LiBe⁶⁺ at a bond length of 2, 5fσ state: a lower bound for an excited state, by cutting at its nodes

An electron moves around two fixed nuclei on the z axis: A, of charge 4, at z = −1, and B, of charge 3, at z = 1. Its distances are a from A and b from B. In atomic units, without the constant Coulomb energy between A and B,
  H = −∇²/2 + V, with V = −4/a − 3/b.
Use the prolate spheroidal coordinates λ = (a + b)/2 and μ = (a − b)/2, and let p = λ² − μ², so that λ ≥ 1, −1 ≤ μ ≤ 1 and V = μ/p − 7λ/p. The eigenfunctions with angular momentum 0 about the axis can be taken to be a function of λ times a function of μ. E is the energy of the one with one node in λ and three nodes in μ, named here by its united-atom limit. Numerically, E ≈ −1.16691 (computed). The task is to prove E ≥ −1.168 without a basis set.

On functions of λ and μ, 2p(H + 1.168) acts as the sum of
  L = −(λ² − 1)∂²/∂λ² − 2λ∂/∂λ + 2.336λ² − 14λ and
  M = −(1 − μ²)∂²/∂μ² + 2μ∂/∂μ + 2μ − 2.336μ².
Let F be L's eigenvalue with one node, and G be M's with three nodes. If −1.168 is replaced by a higher energy, F + G falls, because p > 0, and it vanishes at E. So the claim is that F + G ≥ 0. Numerically F ≈ −10.8528 and G ≈ 10.8642, so the two lower bounds can afford to lose 0.0114 between them.

To bound an eigenvalue with n nodes, cut the range at any n points. Vanishing there is n conditions, so by the min–max principle the eigenvalue is at least the lowest of the pieces' own lowest eigenvalues, for functions that vanish at the cuts. Nothing is lost if the cuts are at the true nodes. By Barta's inequality, a piece's lowest eigenvalue is at least the infimum of w = Lφ/φ, or Mφ/φ, for any smooth φ that is positive inside it. Take φ to be exp(−S) times a factor that vanishes at the cuts, with separate coefficients in S on each piece. Each round works on one variable, and first tries moving its cuts, if any are free to move. If there are none, or that wins back too little of the loss, it adds a term instead. The terms to try are drawn at random from a short list, with some constants sized from the computed mean of λ on its outermost piece. They are judged by the total over the pieces, since moving the cuts can share out a gain. Optimized values are only computed. The losses come from the printed numbers, as does the final percentage, which is rounded up.

A hydrogen-like 5f orbital with this energy has its radial node at r ≈ 2.62. At that distance from the axis in the midplane, λ = √(1 + r²), so first cut at λ = 2.8.
On 1 ≤ λ ≤ 2.8, with φ = (2.8 − λ) exp(−αλ),
  w = −α²(λ² − 1) + (2α − 14)λ + 2.336λ² − 2α(λ² − 1)/(2.8 − λ) + 2λ/(2.8 − λ).
The best choice is α ≈ −0.098, for which inf w ≈ −14.0.
On λ ≥ 2.8, with φ = (λ − 2.8) exp(−αλ),
  w = −α²(λ² − 1) + (2α − 14)λ + 2.336λ² + 2α(λ² − 1)/(λ − 2.8) − 2λ/(λ − 2.8).
The best choice is α ≈ 0.897, for which inf w ≈ −8.2.

First cut μ at the nodes of the united atom's spherical harmonic, μ = −0.77, 0 and 0.77.
On −1 ≤ μ ≤ −0.77, with φ = (−0.77 − μ) exp(−αμ),
  w = −α²(1 − μ²) + (2 − 2α)μ − 2.336μ² − 2α(1 − μ²)/(−0.77 − μ) − 2μ/(−0.77 − μ).
The best choice is α ≈ 1.69, for which inf w ≈ 7.6.
On −0.77 ≤ μ ≤ 0, with φ = −μ(0.77 + μ) exp(−αμ),
  w = −α²(1 − μ²) + (2 − 2α)μ − 2.336μ² + (−2 + 1.54μ + 6μ²)/(μ(0.77 + μ)) − 2α(1 − μ²)(−0.77 − 2μ)/(μ(0.77 + μ)).
The best choice is α ≈ 0.919, for which inf w ≈ 10.4.
On 0 ≤ μ ≤ 0.77, with φ = μ(0.77 − μ) exp(−αμ),
  w = −α²(1 − μ²) + (2 − 2α)μ − 2.336μ² − (−2 − 1.54μ + 6μ²)/(μ(0.77 − μ)) + 2α(1 − μ²)(0.77 − 2μ)/(μ(0.77 − μ)).
The best choice is α ≈ −0.774, for which inf w ≈ 12.0.
On 0.77 ≤ μ ≤ 1, with φ = (μ − 0.77) exp(−αμ),
  w = −α²(1 − μ²) + (2 − 2α)μ − 2.336μ² + 2α(1 − μ²)/(μ − 0.77) + 2μ/(μ − 0.77).
The best choice is α ≈ −1.59, for which inf w ≈ 11.4.

Round 1. The bounds lose 3.1 on F and 3.3 on G, so work on G. The lowest piece is −1 ≤ μ ≤ −0.77. A piece's level rises as it shrinks, so adjust the cuts numerically, towards equal bounds. Rounded, the new cuts are at μ = −0.815, −0.084 and 0.754, and inf w on the pieces is 10.594, 10.565, 10.584 and 10.593.

Round 2. The bounds lose 3.1 on F and 0.30 on G, so work on F. The lowest piece is 1 ≤ λ ≤ 2.8. A piece's level rises as it shrinks, so adjust the cut numerically, towards equal bounds. Rounded, the new cut is at λ = 2.34, and inf w on the pieces is −12.17 and −12.16.

Round 3. The bounds lose 1.3 on F and 0.30 on G, so work on F. An attempt to move the cut gains little. The piece whose bound is furthest below its own computed level is λ ≥ 2.34, where the best S is about 0.9λ, for which w is 43.1, −6.8, −12.0, −5.7 and 48.1 at λ = 2.4, 2.8, 3.6, 5.7 and 9.8. Try another term in S:
  term | inf w on each piece
  ln(λ) | −11.20, −10.05
  λ² | −11.50, −12.16
  1/(1 + λ) | −11.18, −10.23
  ln(5 + λ) | −11.42, −11.19
On the unbounded piece, λ² or λ³ would send w to −∞, so neither is ever used there, and the last entry in such a row is just the old bound.
Keep ln(λ), which has the highest total, so that S = αλ + β ln(λ).

Round 4. The bounds lose 0.35 on F and 0.30 on G, so work on F. The lowest piece is 1 ≤ λ ≤ 2.34. A piece's level rises as it shrinks, so adjust the cut numerically, towards equal bounds. Rounded, the new cut is at λ = 2.254, and inf w on the pieces is −10.906 and −10.908.

Round 5. The bounds lose 0.055 on F and 0.30 on G, so work on G. An attempt to move the cuts gains little. The piece whose bound is furthest below its own computed level is −0.084 ≤ μ ≤ 0.754, where the best S is about −0.64μ, for which w is 27.46, 11.50, 10.59, 10.82 and 11.92 at μ = −0.04, 0.14, 0.33, 0.52 and 0.69. Try another term in S:
  term | inf w on each piece
  1/(2 + μ) | 10.712, 10.684, 10.920, 10.717
  ln(2 + μ) | 10.716, 10.706, 10.882, 10.715
  μ⁴ | 10.715, 10.650, 10.653, 10.700
  μ³ | 10.720, 10.692, 10.707, 10.705
  1/(2 − μ) | 10.729, 10.830, 10.718, 10.697
Keep 1/(2 + μ), which has the highest total, so that S = αμ + β/(2 + μ).

Round 6. The bounds lose 0.055 on F and 0.18 on G, so work on G. The lowest piece is −0.815 ≤ μ ≤ −0.084. A piece's level rises as it shrinks, so adjust the cuts numerically, towards equal bounds. Rounded, the new cuts are at μ = −0.8156, −0.0879 and 0.7549, and inf w on the pieces is 10.762, 10.761, 10.764 and 10.760.

Round 7. The bounds lose 0.055 on F and 0.10 on G, so work on G. An attempt to move the cuts gains little. The piece whose bound is furthest below its own computed level is −0.8156 ≤ μ ≤ −0.0879, where the best S is about 1.298μ + 0.33/(2 + μ), for which w is 11.07, 10.93, 10.76, 11.14 and 16.08 at μ = −0.78, −0.62, −0.45, −0.29 and −0.15. Try another term in S:
  term | inf w on each piece
  ln(2 + μ) | 10.784, 10.923, 10.887, 10.766
  μ⁶ | 10.785, 10.898, 10.841, 10.766
  ln(1 + μ²) | 10.784, 10.953, 10.850, 10.767
  μ² | 10.784, 10.935, 10.882, 10.766
  ln(2 − μ) | 10.785, 10.946, 10.872, 10.766
Keep ln(2 − μ), which has the highest total, so that S = αμ + β/(2 + μ) + γ ln(2 − μ).

Round 8. The bounds lose 0.055 on F and 0.098 on G, so work on G. The lowest piece is 0.7549 ≤ μ ≤ 1. A piece's level rises as it shrinks, so adjust the cuts numerically, towards equal bounds. Rounded, the new cuts are at μ = −0.8164, −0.0861 and 0.7567, and inf w on the pieces is 10.8520, 10.8518, 10.8513 and 10.8524.

Round 9. The bounds lose 0.055 on F and 0.013 on G, so work on F. An attempt to move the cut gains little. The piece whose bound is furthest below its own computed level is λ ≥ 2.254, where the best S is about 1.44724λ − 2.017 ln(λ), for which w is −10.608, −10.691, −10.874, −10.512 and −4.560 at λ = 2.3, 2.7, 3.6, 5.6 and 9.7. Try another term in S:
  term | inf w on each piece
  1/λ | −10.8762, −10.8055
  ln(1 + λ) | −10.8743, −10.8030
  ln(5 + λ) | −10.8786, −10.8478
  1/(5 + λ) | −10.8770, −10.8032
  λ³ | −10.8847, −10.9082
Keep ln(1 + λ), which has the highest total, so that S = αλ + β ln(λ) + γ ln(1 + λ).

Round 10. The bounds lose 0.022 on F and 0.013 on G, so work on F. The lowest piece is 1 ≤ λ ≤ 2.254. A piece's level rises as it shrinks, so adjust the cut numerically, towards equal bounds. Rounded, the new cut is at λ = 2.24843, and inf w on the pieces is −10.8540 and −10.8540.

Round 11. The bounds lose 0.0012 on F and 0.013 on G, so work on G. An attempt to move the cuts gains little. The piece whose bound is furthest below its own computed level is −0.0861 ≤ μ ≤ 0.7567, where the best S is about 0.57388μ + 4.68/(2 + μ) + 0.7 ln(2 − μ), for which w is 12.371, 10.855, 10.864, 10.851 and 11.000 at μ = −0.04, 0.14, 0.34, 0.52 and 0.69. Try another term in S:
  term | inf w on each piece
  ln(2 + μ) | 10.8528, 10.8654, 10.8698, 10.8532
  1/(2 − μ) | 10.8529, 10.8699, 10.8643, 10.8531
  ln(1 + μ²) | 10.8529, 10.8609, 10.8675, 10.8532
  μ⁴ | 10.8528, 10.8527, 10.8711, 10.8531
  μ³ | 10.8528, 10.8660, 10.8619, 10.8531
Keep ln(2 + μ), which has the highest total, so that S = αμ + β/(2 + μ) + γ ln(2 − μ) + δ ln(2 + μ).

Round 12. The bounds lose 0.0012 on F and 0.011 on G, so work on G. The lowest piece is −1 ≤ μ ≤ −0.8164. A piece's level rises as it shrinks, so adjust the cuts numerically, towards equal bounds. Rounded, the new cuts are at μ = −0.8165, −0.08617 and 0.75687, and inf w on the pieces is 10.8613, 10.8617, 10.8619 and 10.8614.

The bounds are now about −10.8540 and 10.8613, whose sum is safely positive. So it is enough to prove F ≥ −10.858 and G ≥ 10.858. On each piece, try subsets of the terms, and keep the fewest that leave room for rounding. Round their coefficients one at a time, optimizing the rest again. With these rounded coefficients, each piece's inequality is one for a polynomial on an interval, and is proved by Bernstein subdivision:
  1 ≤ λ ≤ 2.24843: φ = (2.24843 − λ) exp(−S) with S = 1.545λ − 1.19 ln(λ) − 1.5 ln(1 + λ) gives w ≥ −10.858
  λ ≥ 2.24843: φ = (λ − 2.24843) exp(−S) with S = 1.52832λ − 1.283 ln(λ) − 1.31 ln(1 + λ) gives w ≥ −10.858
  −1 ≤ μ ≤ −0.8165: φ = (−0.8165 − μ) exp(−S) with S = −5.718μ − 20.6 ln(2 − μ) + ln(2 + μ) gives w ≥ 10.858
  −0.8165 ≤ μ ≤ −0.08617: φ = (0.8165 + μ)(−0.08617 − μ) exp(−S) with S = −3.309μ + 1.868/(2 + μ) − 6.6 ln(2 − μ) + 4 ln(2 + μ) gives w ≥ 10.858
  −0.08617 ≤ μ ≤ 0.75687: φ = (0.75687 − μ)(0.08617 + μ) exp(−S) with S = −2.379μ + 14.56/(2 + μ) − 0.1 ln(2 − μ) + 10 ln(2 + μ) gives w ≥ 10.858
  0.75687 ≤ μ ≤ 1: φ = (μ − 0.75687) exp(−S) with S = −5.151μ + 57/(2 + μ) + 30 ln(2 + μ) gives w ≥ 10.858
Hence F + G ≥ 0, and E ≥ −1.168, which is within 0.094% of the computed E.